Temple's bound for Be₃H₄¹⁵⁺ as a piece of the diamond lattice

Nuclei 1–7, of charges 1, 1, 4, 1, 1, 4, 4, are fixed at (0,2,1), (1,1,2), (1,3,0), (2,0,1), (2,2,3), (3,1,0) and (3,3,2), in units of 0.6/√3. An electron in ℝ³, at distances r₁, …, r₇ from them, has H = −½Δ − 1/r₁ − 1/r₂ − 4/r₃ − 1/r₄ − 1/r₅ − 4/r₆ − 4/r₇ in atomic units. We enclose its ground energy E from a trial function's mean ⟨H⟩ and variance σ².

Bounds are rounded outwards (lower ones down, upper ones up), and gaps come from the printed numbers. Each basis's ⟨H⟩ and Eckart's numerator are rounded up, and ρ and Eckart's denominator down.

The point group C₃v makes the sites within {1,4,5} and {3,6,7} equivalent. The distances, which the sums use unrounded, are
site | to 1 | to 2 | to 3 | to 4 | to 5 | to 6 | to 7 | others' charge/distance, summed | ⟨H⟩ in its 1s orbital
1 | 0 | 0.6 | 0.6 | 0.980 | 0.980 | 1.15 | 1.15 | 17.3 | −11.7
2 | 0.6 | 0 | 0.980 | 0.6 | 0.6 | 0.980 | 0.980 | 17.2 | −11.9
3 | 0.6 | 0.980 | 0 | 1.15 | 1.15 | 0.980 | 0.980 | 12.6 | −20.5

The ground state has no node, so the group leaves it unchanged, and all trial functions below are invariant too. If ρ is at most the next level of that symmetry, then ⟨(H−E)(H−ρ)⟩ ≥ 0, so E ≥ ⟨H⟩ − σ²/(ρ − ⟨H⟩) once ⟨H⟩ < ρ. Birman–Schwinger with N Sturmian shells on each of the 7 sites and a bounded tail certifies these floors under the first three such levels:
N | lowest | second | third | time
2 | −32.3 | −21.0 | −19.4 | 20 ms
4 | −23.7 | −16.3 | −13.8 | 10 ms
6 | −22.9 | −15.8 | −12.7 | 30 ms
8 | −22.7 | −15.7 | −12.5 | 70 ms
12 | −22.6 | −15.7 | −12.5 | 0.9 s
14 | −22.59 | −15.62 | −12.43 | 2.2 s
So take ρ = −15.7.

As a first trial function u, add up
−e^(−1.2rᵢ²) + e^(−6rᵢ²) for i = 1,4,5;
e^(−1.2r₂²) + e^(−6r₂²);
e^(−1.2rᵢ²) + 10e^(−6rᵢ²) + 8e^(−40rᵢ²) for i = 3,6,7.
With T = −½Δ and V = T − H, normalized u has ⟨T⟩ = 7.52, ⟨V⟩ = 29.12, ‖Tu‖² = 223.0, 2⟨Tu,Vu⟩ = 753.7 and ⟨V²⟩ = 1070.6. So ⟨H⟩ is in [−21.60, −21.59] and σ² = ‖Hu‖² − ⟨H⟩² ≈ 223.0 − 753.7 + 1070.6 − 466.3, from unrounded integrals, is at most 73.7, which gives E ≥ −21.60 − 73.7/5.89 ≥ −34.2.

Now give each site Gaussians with exponents 0.3×2.5ʲ, j = 0–31 for s, 1–10 for p, 1–6 for d and 2–4 for f, and keep their combinations of that symmetry; the interval integrals take 9.4 s. Temple uses the Ritz vector, and Lehmann's bound is Temple's maximized over the basis, which grows in j or in angular momentum, whichever gives the smaller σ². The split is the percentage of σ² within 0.03 of a site, from 0.03 to 0.3, and beyond 0.3 (uncertified).
basis | size | ⟨H⟩ | σ² ≤ | split | Temple | Lehmann | its gap/(−E)
s, j≤3 | 12 | −21.29 | 58.8 | 31/51/18 | −31.9 | −28.3 | 31%
s, j≤6 | 21 | −22.02 | 48.4 | 74/15/11 | −29.7 | −26.8 | 21%
s, j≤10 | 33 | −22.05 | 15.0 | 58/8/34 | −24.5 | −24.2 | 9.5%
s, j≤15 | 48 | −22.05 | 7.16 | 13/16/71 | −23.2 | −23.1 | 4.7%
sp, j≤15 | 98 | −22.540 | 1.28 | 64/8/28 | −22.73 | −22.71 | 0.75%
sp, j≤20 | 113 | −22.5405 | 0.563 | 20/18/62 | −22.623 | −22.601 | 0.27%
spd, j≤20 | 155 | −22.5523 | 0.106 | 79/4/17 | −22.568 | −22.567 | 0.065%
spd, j≤25 | 170 | −22.55230 | 0.0315 | 31/12/57 | −22.5569 | −22.5561 | 0.017%
spdf, j≤25 | 200 | −22.55270 | 0.00981 | 86/3/11 | −22.5542 | −22.5541 | 0.0062%
spdf, j≤31 | 218 | −22.552704 | 0.00201 | 32/16/52 | −22.55300 | −22.55296 | 0.0011%
In the last row Temple's bound is 0.00201/6.85 ≈ 0.00029 under ⟨H⟩, and beats the Sturmian floor −22.59.

Raising the top exponent from 2.7×10⁹ to 6.5×10¹¹ divides σ² by 4.9 and lifts Temple's bound by 0.0012, while the unrounded ⟨H⟩ moves by less than 10⁻⁹. A missing cusp costs variance in proportion to (charge × ψ)² at the site. The best ψ has |ψ| = 0.36 at {1,4,5}, |ψ| = 0.30 at {2} and |ψ| = 2.2 at {3,6,7}, which, counting every site, predicts shares of <1%, <1% and 100%; within 0.03 of the sites, the row spdf, j≤25 has <1%, <1% and 100%. In the row s, j≤6, Lehmann's vector cuts Temple's error, measured from −22.552704, 1.7-fold although only 76% of it is the wanted state; 13% is the last row's second Ritz state, at −15.6.

Leaving out some of the 218 functions moves the two unrounded bounds as follows:
left out | ⟨H⟩ rises by | Lehmann falls by
j>10 | 0.00010 | 0.39
exponents up to 0.75 | 6.8×10⁻⁶ | 2.6×10⁻⁵
p | 0.012 | 0.081
d | 0.0030 | 0.014
f | 0.00040 | 0.0020
those on {1,4,5} | 0.0022 | 0.013
those on {2} | 0.00036 | 0.0030
those on {3,6,7} | 0.72 | 1.2

With ρ = −21 from N = 2, Temple's last gap would be 0.0013 in place of 0.00029. Ignoring symmetry, ρ couldn't exceed the first excited level, about −19.74 (uncertified), which would widen the gap at least 2.4-fold. Lehmann's method with two levels under ρ = −12.5 gives E ≥ −22.55288. Its floor for the second level of this symmetry, with the second Ritz value, puts that level in [−15.60633, −15.60554], which is [6.94637, 6.94734] above E. By Eckart's inequality, at most (⟨H⟩ − E)/(ρ − E) ≤ 0.00018/6.85 ≤ 2.7×10⁻⁵ of the last Ritz vector's squared norm lies outside the true state. Altogether −22.55288 ≤ E ≤ −22.552704.